Anharmonic zero-point energy of CdCl₂

In dimensionless normal coordinates q ∈ ℝ⁴, without rotational and Coriolis terms, model CdCl₂ by H = Σωᵢ(pᵢ² + qᵢ²)/2 + V₃ + V₄ + 0.004Σqᵢ⁶, with pᵢ = −i∂ᵢ. In cm⁻¹, ω₁ = 412 (Cd–Cl stretch), ω₂ = 322 (Cd–Cl stretch), ω₃ = 86 (bend) and ω₄ = 86 (bend), and

V₃ = −34q₁²q₂ − 9.1q₂³ + 12(q₂q₃² + q₂q₄²),
V₄ = 0.5q₁⁴ + 2.4q₁²q₂² − 2(q₁²q₃² + q₁²q₄²) + 0.35q₂⁴ − 1.4(q₂²q₃² + q₂²q₄²) + 0.23(q₃⁴ + q₄⁴) + 0.46q₃²q₄².

These are the leading terms, rounded, of a fit to B3LYP/def2-TZVPP gradients, and the sextic wall is added by hand. Bound the lowest eigenvalue E. All claims are about this model, not about experiment.

Bounds, including any figure marked "at least", are rounded outwards (lower ones down, upper ones up), and the threshold for t is rounded up. Widths and percentages come from the printed numbers.

The wall is needed. Without it, the potential along q = t(0, −1, 1, 0) is 204t² − 2.9t³ − 0.82t⁴, negative beyond t = 14.2, so a wave packet moved out there has arbitrarily low energy.

The harmonic ground state has energy 453, plus ¾(0.5 + 0.35 + 0.46) + ¼(2.4 − 4 − 2.8 + 0.46) = −0.0025 from V₄ and 0.03 from the wall. So E ≤ 453.0275. At second order, V₃'s mean slopes lower this by 18.65²/644 = 0.5401, and its three-quantum states by 0.4622 (0.2522 from q₁²q₂). The result, 452.0252, is no bound.

For polynomials Wᵢ(q), ‖(∂ᵢ + Wᵢ)ψ‖² ≥ 0 says that pᵢ² ≥ ∂ᵢWᵢ − Wᵢ². So E ≥ L if the potential plus Σωᵢ(∂ᵢWᵢ − Wᵢ²)/2 − L is a sum of squares. A semidefinite program finds W and Gram matrices of sizes 10, 6, 6, 2, 6, 2, 2 and 1, which are then made exact and checked. The slack is the distance from L to the best upper bound, 452.028, relative to the 1.00 by which the harmonic state lies above that.

terms in Wᵢ | coefficients | L | slack | time
linear | 5 | 227.9 | 22400% | 100 ms
linear, and qᵢ², qᵢ³ | 10 | 404.1 | 4790% | 100 ms
any quadratic (without qᵢ³) | 12 | 347.7 | 10400% | 200 ms
cubic in qᵢ and one other mode | 28 | 451.89 | 14% | 100 ms
any cubic | 28 | 451.89 | 14% | 100 ms

Ritz's method gives E ≤ 452.489 with up to 2 quanta (15 states), 452.029 with up to 4 quanta (70 states) and 452.028 with up to 6 quanta (210 states). Up to 14 quanta change none of these digits.

The last certificate's largest terms are

W₁ ≈ 0.999q₁ − 0.0587q₁q₂ − 0.0027q₁q₃² − 0.0027q₁q₄² + 0.0015q₁q₂²
W₂ ≈ 0.9991q₂ − 0.0502 − 0.0303q₁² − 0.0282q₂² + 0.0216q₃²
W₃ ≈ 0.9961q₃ + 0.0586q₂q₃ − 0.0079q₁²q₃ − 0.0057q₂²q₃ + 0.0019q₃³
W₄ ≈ 0.9961q₄ + 0.0586q₂q₄ − 0.0079q₁²q₄ − 0.0057q₂²q₄ + 0.0019q₄³

To first order, −34q₁²q₂ calls for 2·(−34)/1146 = −0.059 as the coefficient of q₁q₂ in W₁; the optimum has −0.059. The dual program is a relaxation: it minimizes the energy over moments of q that obey just these inequalities. The next table gives the fall in L when one Wᵢ alone is kept linear, and uncertified moments for linear W / cubic W / the best Ritz state.

mode | loss | ⟨q⟩ | ⟨q²⟩ | ⟨q⁴⟩
1 (412) | 76 | 0 | 0.986 / 0.504 / 0.503 | 147.62 / 0.67 / 0.76
2 (322) | 59 | 0.004 / 0.058 / 0.058 | 0.904 / 0.508 / 0.507 | 70.09 / 0.70 / 0.77
3 (86) | 0.096 | 0 | 1.250 / 0.503 / 0.502 | 132.99 / 0.80 / 0.76
4 (86) | 0.096 | 0 | 1.250 / 0.503 / 0.502 | 132.99 / 0.80 / 0.76

Of the first row's slack, the second row (one-mode terms) removes 79%, and the fourth (those and pairs of modes) 99.938%. For this model of CdCl₂, 451.89 ≤ E ≤ 452.028, a width of 0.031% of E. The harmonic value 453 is too high by at least 0.97, and the second-order one is not excluded. With the wall raised from 0.004, the same methods give [451.997, 452.090] (width 0.093) at 0.012 and [452.15, 452.31] (width 0.16) at 0.04.

Gaps and ratios use the printed bounds unless stated. Intermediate decimals and uncertified values are each rounded from full precision. The final lower bound is the row 'any cubic', and needs its whole certificate, not just the terms printed.